Proving Temple's hypothesis for ¹Σ⁺, ³Σ⁺ and ³Π in BeLiH⁶⁺ (line, R = 1.5 bohr)

Two electrons move in the continuum around fixed nuclei: Be, H and Li lie on a line in that order, with spacing R, where R = 1.5. In atomic units Ĥ = h₁ + h₂ + 1/r₁₂, with h = −∇²/2 − 4/r_Be − 1/r_H − 3/r_Li. Energies omit the nuclear repulsion, 3/1.5 + 4/1.5 + 12/3 ≈ 8.667. The point group is C∞v, of whose rotations about the z axis only multiples of 45° are used to sort the states. In each of the sectors ¹Σ⁺ (totally symmetric), ³Σ⁺ and ³Π (transforming like x), the levels are E₀ ≤ E₁ ≤ …, with each multiplet counted once. How much repulsion must a bound on E₁ keep for Temple's inequality to bound E₀?

Bounds are rounded outwards (lower ones and ρ down, upper ones up). Gaps and widths come from the printed numbers, and the gaps are rounded up.

For a normalized ψ of K symmetrized correlated Gaussians, λ = ⟨Ĥ⟩ is an upper bound and r = (Ĥ − λ)ψ is the residual. If λ < ρ ≤ E₁, then (Ĥ − E₀)(Ĥ − ρ) ≥ 0, which gives Temple's E₀ ≥ λ − ‖r‖²/(ρ − λ). Even with half its kinetic energy, h is certified to stay above −21. So with T the electrons' kinetic energy and any s > 0, Ĥ + c ≥ (T + s)/2 for c = 42 + s/2. Dividing the product by Ĥ + c discounts the residual's short wavelengths, and gives the weighted bound E₀ ≥ λ − μ(ρ + c)/(ρ − λ) for a certified μ ≥ 2⟨r|(T + s)⁻¹|r⟩. Both norms are rounded up far enough to cover the rounding of λ.

The states of h below −1.52 are counted by the eigenvalues above 1 of its Birman–Schwinger kernel. Expanding that in 1950 Sturmians, with a bound on the rest, shows that eigenvalue number 28 is at most 0.981, so there are only 27: 11×σ + 5×π + 2×δ + φ. Gaussian orbitals |i⟩ approximate those, and 3×π + 5×σ more, marked °, allow for correlation. Bounds on their residuals prove h ≥ Σ eᵢ|i⟩⟨i| − 1.52(1 − P), where P projects on all 38. These are the main ones used below, with their radius about the centre of charge, their mean inverse distance from each kind of centre (which shows where they sit) and their e:

orbital | √⟨r²⟩ | ⟨1/r_Be⟩ | ⟨1/r_H⟩ | ⟨1/r_Li⟩ | e
1σ | 1.37 | 4.00 | 0.67 | 0.34 | −9.678
2σ | 1.73 | 0.34 | 0.71 | 2.95 | −6.531
3σ | 1.03 | 0.84 | 1.49 | 0.67 | −4.628
1π | 1.63 | 0.97 | 0.68 | 0.38 | −3.639
4σ | 2.3 | 1.05 | 0.47 | 0.28 | −3.262
5σ | 1.5 | 0.84 | 0.92 | 0.78 | −3.115
2π | 1.9 | 0.50 | 0.64 | 0.74 | −3.022
6σ | 2.5 | 0.36 | 0.54 | 0.72 | −2.642
7σ | 2.6 | 0.44 | 0.60 | 0.58 | −2.328
3π | 2.2 | 0.53 | 0.57 | 0.58 | −2.260
4π | 2.9 | 0.48 | 0.43 | 0.31 | −2.019
5π | 3.4 | 0.35 | 0.38 | 0.39 | −1.729
9σ | 3.2 | 0.44 | 0.47 | 0.42 | −1.706
6π° | 2.0 | 1.02 | 0.82 | 0.42 | −1.167
8π° | 2.1 | 1.57 | 0.60 | 0.34 | −0.880

Without repulsion a configuration has its bare energy, the sum of its e. A state with an electron outside P is only known to lie above −9.678 − 1.52 = −11.198, a ceiling on every bound from these orbitals. Bazley's projection restores part of the repulsion: by Cauchy–Schwarz, 1/r₁₂ is at least the operator that is (Q r₁₂ Q)⁻¹ on a set Q of configurations and 0 elsewhere, so that replacement lowers every level. A bound is set either by an eigenvalue of the matrix inside Q or by something left outside. Q starts from the lowest two configurations. Each later step adds the lowest one outside if that holds the bound down, and otherwise the one that gains most at that step. The first few give a certificate: with their bare energies D on a diagonal and a rounded matrix M ≥ Q r₁₂ Q, completing squares in D + M⁻¹ − x leaves as many negative ones as there are eigenvalues below x. That is done with the exact M⁻¹ and shown rounded, without terms under 0.0005, and rounding M and x can leave it a little below the table's row for the same configurations. The conclusions use each table's last row, and not these short certificates. Each table also shows how far below λ the two bounds on E₀ fall with that ρ, rounded up.

¹Σ⁺ has 16·17/2 (σ⊗σ) + 8·9/2 (π⊗π) + 2·3/2 (δ⊗δ) + 1·2/2 (φ⊗φ) = 176 configurations. With K = 128 (14 s), λ = −17.0078542, ‖r‖² = 1.34, s = 10, c = 47 and μ = 2.58×10⁻⁶.

added to Q | its bare energy | ρ set by | ρ | ρ − λ | Temple gap | weighted gap
nothing |  | 1σ 2σ | −16.209 | 0.7988542 | 1.68 | 0.0000995
(1σ)² | −9.678 − 9.678 = −19.356 | 1σ 2σ | −16.209 | 0.7988542 | 1.68 | 0.0000995
1σ 2σ | −9.678 − 6.531 = −16.209 | Q's matrix | −15.874 | 1.1338542 | 1.19 | 0.0000709
1σ 3σ | −9.678 − 4.628 = −14.306 | Q's matrix | −15.872 | 1.1358542 | 1.18 | 0.0000708
1σ 5σ | −9.678 − 3.115 = −12.793 | Q's matrix | −15.871 | 1.1368542 | 1.18 | 0.0000707
2σ 3σ | −6.531 − 4.628 = −11.159 | Q's matrix | −15.870 | 1.1378542 | 1.18 | 0.0000706
1σ 6σ | −9.678 − 2.642 = −12.320 | Q's matrix | −15.870 | 1.1378542 | 1.18 | 0.0000706
all 176 |  | Q's matrix | −15.867 | 1.1408542 | 1.18 | 0.0000705

Dropping the repulsion already gives ρ > λ. For the first three, with x = −15.872:

rows of M | rows of M⁻¹, to four decimals | diagonal of D + M⁻¹ − x
0.549  −0.009  −0.095 | 1.8415  0.0134  0.1144 | −1.6425
−0.009  2.981  −0.205 | 0.0134  0.3386  0.0455 | 0.0016
−0.095  −0.205  1.553 | 0.1144  0.0455  0.6569 | 2.2229

The quadratic form is about 2.223(v₃ + 0.051v₁ + 0.020v₂)² − 1.648(v₁ − 0.007v₂)² + 0.0008v₂². Outside Q nothing is below (2σ)² at −13.062, so E₁ ≥ −15.872.

³Σ⁺ has 16·15/2 (σ⊗σ) + 8·7/2 (π⊗π) + 2·1/2 (δ⊗δ) = 149 configurations. With K = 256 (50 s), λ = −15.8595172, ‖r‖² = 0.817, s = 10, c = 47 and μ = 1.31×10⁻⁶.

added to Q | its bare energy | ρ set by | ρ | ρ − λ | Temple gap | weighted gap
nothing |  | 1σ 3σ | −14.306 | 1.5535172 | 0.526 | 0.0000276
1σ 2σ | −9.678 − 6.531 = −16.209 | 1σ 3σ | −14.306 | 1.5535172 | 0.526 | 0.0000276
1σ 3σ | −9.678 − 4.628 = −14.306 | Q's matrix | −13.671 | 2.1885172 | 0.374 | 0.0000200
1σ 5σ | −9.678 − 3.115 = −12.793 | Q's matrix | −13.645 | 2.2145172 | 0.369 | 0.0000198
3σ 4σ | −4.628 − 3.262 = −7.890 | Q's matrix | −13.642 | 2.2175172 | 0.369 | 0.0000198
1σ 7σ | −9.678 − 2.328 = −12.006 | Q's matrix | −13.639 | 2.2205172 | 0.368 | 0.0000197
1σ 9σ | −9.678 − 1.706 = −11.384 | Q's matrix | −13.637 | 2.2225172 | 0.368 | 0.0000197
all 149 |  | Q's matrix | −13.610 | 2.2495172 | 0.364 | 0.0000195

Dropping the repulsion already gives ρ > λ. For the first three, with x = −13.646:

rows of M | rows of M⁻¹, to four decimals | diagonal of D + M⁻¹ − x
2.981  −0.203  0.175 | 0.3393  0.0370  −0.0226 | −2.2237
−0.203  1.590  −0.448 | 0.0370  0.6778  0.1566 | 0.0178
0.175  −0.448  1.898 | −0.0226  0.1566  0.5659 | 1.4189

The quadratic form is about −2.224(v₁ − 0.017v₂ + 0.010v₃)² + 1.419(v₃ + 0.110v₂)² + 0.0012v₂². Outside Q nothing is below 1σ 4σ at −12.940, so E₁ ≥ −13.646, against the table's −13.645.

³Π has 16·8 (σ⊗π) + 8·2 (π⊗δ) + 2·1 (δ⊗φ) = 146 configurations. With K = 256 (69 s), λ = −12.55704, ‖r‖² = 1.53, s = 10, c = 47 and μ = 2.50×10⁻⁵. This ψ also reaches ³Φ, which Bazley's bound puts above −11.198.

added to Q | its bare energy | ρ set by | ρ | ρ − λ | Temple gap | weighted gap
nothing |  | 1σ 2π | −12.700 | −0.14296 | no bound | no bound
1σ 1π | −9.678 − 3.639 = −13.317 | Q's matrix | −12.603 | −0.04596 | no bound | no bound
1σ 2π | −9.678 − 3.022 = −12.700 | Q's matrix | −12.253 | 0.30404 | 5.04 | 0.00286
1σ 3π | −9.678 − 2.260 = −11.938 | Q's matrix | −12.238 | 0.31904 | 4.80 | 0.00273
1σ 5π | −9.678 − 1.729 = −11.407 | Q's matrix | −12.232 | 0.32504 | 4.71 | 0.00268
1σ 8π° | −9.678 − 0.880 = −10.558 | Q's matrix | −12.226 | 0.33104 | 4.63 | 0.00263
1σ 6π° | −9.678 − 1.167 = −10.845 | Q's matrix | −12.221 | 0.33604 | 4.56 | 0.00259
all 146 |  | Q's matrix | −12.202 | 0.35504 | 4.31 | 0.00246

In this order it takes two configurations to lift ρ above λ. For the first three, with x = −12.238:

rows of M | rows of M⁻¹, to four decimals | diagonal of D + M⁻¹ − x
1.401  −0.415  −0.065 | 0.7557  0.1333  0.0530 | −0.3233
−0.415  2.607  −0.639 | 0.1333  0.4324  0.1125 | −0.0296
−0.065  −0.639  2.533 | 0.0530  0.1125  0.4245 | 0.7245

The quadratic form is about 0.725(v₃ + 0.073v₁ + 0.155v₂)² − 0.327(v₁ − 0.382v₂)² + 0.0007v₂². Outside Q nothing is below 1σ 4π at −11.697, so E₁ ≥ −12.238.

Below, E₀ is enclosed by λ and the smallest gap. Separate Ritz calculations bound E₁ from above. The width of E₀'s enclosure is given relative to the ionization energy (the ion's ground energy, from a separate trial function, less this level's upper bound: −9.673 + 17.007 = 7.334 for ¹Σ⁺, −9.673 + 15.859 = 6.186 for ³Σ⁺, −9.673 + 12.557 = 2.884 for ³Π).

sector | leading configurations of E₀ → E₁ (uncertified) | E₀ | width | E₁ | E₁ − E₀
¹Σ⁺ | (1σ)² (98%) → 1σ 2σ (over 99%) | [−17.0079247, −17.0078542] | 0.00096% | [−15.867, −15.859] | [1.140, 1.149]
³Σ⁺ | 1σ 2σ (over 99%) → 1σ 3σ (97%) | [−15.8595367, −15.8595172] | 0.00032% | [−13.61, −13.596] | [2.249, 2.264]
³Π | 1σ 1π (77%) → 1σ 2π (74%) | [−12.55950, −12.55704] | 0.085% | [−12.202, −12.177] | [0.355, 0.383]

The second Ritz value of ψ's Gaussians, −15.838 in ¹Σ⁺ and −13.589 in ³Σ⁺, is above E₁ and would be a false ρ. The lowest triplet is ³Σ⁺, as the same methods give ³Π ≥ −12.55950, ³Δ ≥ −11.533 and at least −11.198 in every other sector.